Solvable potentials from below for a sextic single well

A particle on the line has H = −d²/dx² + V with V = 2x⁶ + x²/4 − 4x (ħ²/2m = 1). E₀ < E₁ < … are its levels. Bound the first levels from below, each by its own solvable potential, and enclose the spacing E₁ − E₀.

Bounds are rounded outwards (lower ones down, upper ones up). Percentages and bounds on E₁ − E₀ come from the rounded numbers as printed.

By the min–max principle, V ≥ V₀ + C everywhere puts each level at least C above the matching level of V₀. The best V₀ can differ for each n.

Level n = 0. The harmonic potential V₀ = 4x² − 4x has levels eₙ = 2(2n + 1) − 1. Since
  V − V₀ + 2 = 2x⁶ − 15x²/4 + 2 = 2x²(x² − 3/4)² + 3(x² − 13/16)² + 5/256 ≥ 0
min–max gives E₀ ≥ 1 − 2 = −1.

Level n = 1. With the same comparison to V₀ = 4x² − 4x, min–max gives E₁ ≥ 5 − 2 = 3.

Level n = 2. The harmonic potential V₀ = 144x²/25 − 432x/125 has levels eₙ = (12/5)(2n + 1) − 324/625. Since
  V − V₀ + 17/4 = 2x⁶ − 551x²/100 − 68x/125 + 17/4 = (x − 1)²[(x + 1)²(2x² + 4) + 6/25] + (1/4)(x − 16/125)² + 369/62500 ≥ 0
min–max gives E₂ ≥ 7176/625 − 17/4 = 18079/2500.

Upper bounds. The eigenvalues of H on any two-dimensional subspace, its Ritz values, lie above E₀ and E₁ in turn. Take φ = e^(−3(x − 1/4)²/2) and the orthogonal χ = (x − 1/4)φ. Matrix elements are taken as (g, Hh) = ∫(g′h′ + Vgh). Averaging over the normalized φ², x is Gaussian with mean 1/4 and variance 1/6, so ⟨x⟩ = 1/4, ⟨x²⟩ = 11/48, ⟨x³⟩ = 9/64, ⟨x⁴⟩ = 115/768, ⟨x⁶⟩ = 5809/36864, ⟨x⁷⟩ = 25153/147456 and ⟨x⁸⟩ = 400763/1769472. Then
  (φ, Hφ) = ⟨2x⁶ + 37x²/4 − 17x/2 + 9/16⟩ = 5809/18432 + 407/192 − 17/8 + 9/16 = 16081/18432
  (φ, Hχ) = ⟨2x⁷ − x⁶/2 + 37x³/4 − 173x²/16 − 5x/16 + 39/64⟩ = 25153/73728 − 5809/73728 + 333/256 − 1903/768 − 5/64 + 39/64 = −589/1536
  (χ, Hχ) = ⟨2x⁸ − x⁷ + x⁶/8 + 37x⁴/4 − 105x³/8 − 39x²/64 + 35x/16 + 169/256⟩ = 400763/884736 − 25153/147456 + 5809/294912 + 4255/3072 − 945/512 − 143/1024 + 35/64 + 169/256 = 100513/110592
  ‖χ‖² = ⟨x² − x/2 + 1/16⟩ = 11/48 − 1/8 + 1/16 = 1/6
The Ritz values solve (E − 16081/18432)(E − 100513/18432) = 346921/393216, so E₀ ≤ 58297/18432 − √((1759/768)² + 346921/393216) < 0.7 and E₁ ≤ 58297/18432 + √((1759/768)² + 346921/393216) < 5.7.

So −1.0 ≤ E₀ ≤ 0.7 and 3.0 ≤ E₁ ≤ 5.7, which gives 2.3 ≤ E₁ − E₀ ≤ 6.7. Numerically (not certified) the levels are 0.48, 5.30 and 11.00, so the lower bounds −1.0, 3.0 and 7.2 miss by 31%, 48% and 79% of the first spacing.